Bose–Bose mixture on the ABB chain at filling 1/2 + 1/2

Each site of the infinite ABB chain (the pattern A, B, B repeats) holds any number of bosons a and b, with n = n_a + n_b. An A site (1/3 of all) has 2 AB bonds, and a B site has 1 AB bond and 1 BB bond.
H = −Σ_AB K_ij − ½ Σ_BB K_ij + Σ u_i, with K_ij = a_i†a_j + b_i†b_j + h.c. and u = 5n_a(n_a − 1) + 5n_b(n_b − 1) − 5n_a n_b, to which B sites add −3n.
Bound e, the lowest energy per site at mean density ⟨n_a⟩ = 1/2 and ⟨n_b⟩ = 1/2.

Bounds and percentage ranges are rounded outwards (lower ends down, upper ends up). Gaps and other percentages come from the printed numbers.

Anderson's bound writes H as a sum of overlapping cluster Hamiltonians h, each at least its lowest level. A chemical potential handles the density: replacing u by v = u + 5.85n shifts e by 5.85. Each h conserves N = Σ n, so small N can be diagonalized (levels at or near the minimum are rounded down, to certified floors). For the tail of large N, h is bounded by a sum of one-site floors, since ±K_ij ≤ n_i + n_j, and minimizing over the composition gives u ≥ (5/4)n² − 5n before the shift on B.
An AB bond, from A to B, has h = −K₁₂ + ½v₁ + (2/3)v₂. On |0, ab⟩, |b, a⟩, |a, b⟩, |ab, 0⟩ it is [7/15, −1, −1, 0; −1, 4.825, 0, −1; −1, 0, 4.825, −1; 0, −1, −1, 3.35]. For N = 0…4 the lowest levels, with their (N_a, N_b), are 0, 1.289 (1, 0), −0.0057 (1, 1), 2.168 (2, 1), 2.505 (2, 2). For whole n the floor is 0.625n² − 0.575n ≥ 2n − 2.65 on A and (5/6)n² − (73/30)n ≥ 2n − 5.8 on B, so h ≥ 2N − 8.45, which is at least 1.55 from N = 5 on.
A BB bond has h = −½K₁₂ + (1/3)(v₁ + v₂). On |a, b⟩, |ab, 0⟩ (symmetrized) it is [1.9, −1; −1, 7/30]. For N = 0…5 the lowest levels, with their (N_a, N_b), are 0, 0.45 (1, 0), −0.2351 (1, 1), 0.357 (2, 1), −0.097 (2, 2), 1.665 (3, 2). For whole n the floor is (5/12)n² − (73/60)n ≥ n − 2.9 on each end, so h ≥ N − 5.8, which is at least 0.2 from N = 6 on.
So e ≥ −5.85 + 2/3 × (−0.0057) + 1/3 × (−0.2351) ≥ −5.933.

Trial states bound e from above. The best Gutzwiller product of one-site states that was found has n = 0 on A, and probabilities P(0), P(1), … ≈ 0.250, <0.001, 0.750, <0.001, … with |⟨a⟩| = 0 and |⟨b⟩| = 0 on B. From its unrounded amplitudes, on-site energy −5.5 and hopping 0 give, allowing 0.001 for rounding errors, e ≤ −5.499. Products of clusters of 2 sites, holding 1/2 of the AB bonds and 1/2 of the BB bonds, give −5.616. Matrix-product states of bond dimension 2, 4, 8 and 12 give −5.595, −5.691, −5.697 and −5.697.

In the table, a cluster's bonds first have equal weights within a class, each with its share of its ends. Then each u, n_a, n_b and bond gets its own weight. The chemical potential is optimized for every entry. Sectors up to the listed N (lower for a row's smaller clusters) are certified one by one, on symmetric states, which hold the lowest level by Perron–Frobenius. A star is all the bonds at one site. An asterisk means that the tail's floor is reached, so a higher N could do better. Gaps from the reweighted bounds to −5.697 are relative to T = 0.409, the size of the hopping energy in the matrix-product state.
clusters | sites | N ≤ | states in the largest sector | e ≥ (equal) | e ≥ (reweighted) | gap | seconds
bonds | 2, 2 | 18 | 100 | −5.932 | −5.885 | 46% | 2
stars | 3, 3 | 20 | 4356 | −5.791 | −5.747* | 12% | 26
pairs of adjacent bonds of one class + BB bonds | 3, 2 | 10 | 225 | −5.830 | −5.779 | 20% | 0.8
4 consecutive sites | 4, 4 | 15 | 19800 | −5.764 | −5.719* | 5.4% | 45

For the 4 consecutive sites, leaving the weights of n, of u or of the bonds unoptimized gives −5.749, −5.739 or −5.746. With all weights free, also making equivalent sites agree on every P(n) up to n = 4 gives −5.712. Thus −5.712 ≤ e ≤ −5.697, and the Gutzwiller bound is too high by 48% to 53% of T.

With the hopping scaled by s, using reweighted pairs of adjacent bonds of one class + BB bonds:
s | e ≥ | Gutzwiller e ≤
1/4 | −5.516 | −5.499
1/2 | −5.565 | −5.499
3/4 | −5.652 | −5.499
5/4 | −5.949 | −5.508
3/2 | −6.163 | −5.598
2 | −6.705 | −5.995
As e is concave in s, the true hopping energy at s = 1 is at least (−6.163 + 5.697)/0.5 = −0.932 and at most (−5.697 + 5.565)/0.5 = −0.264.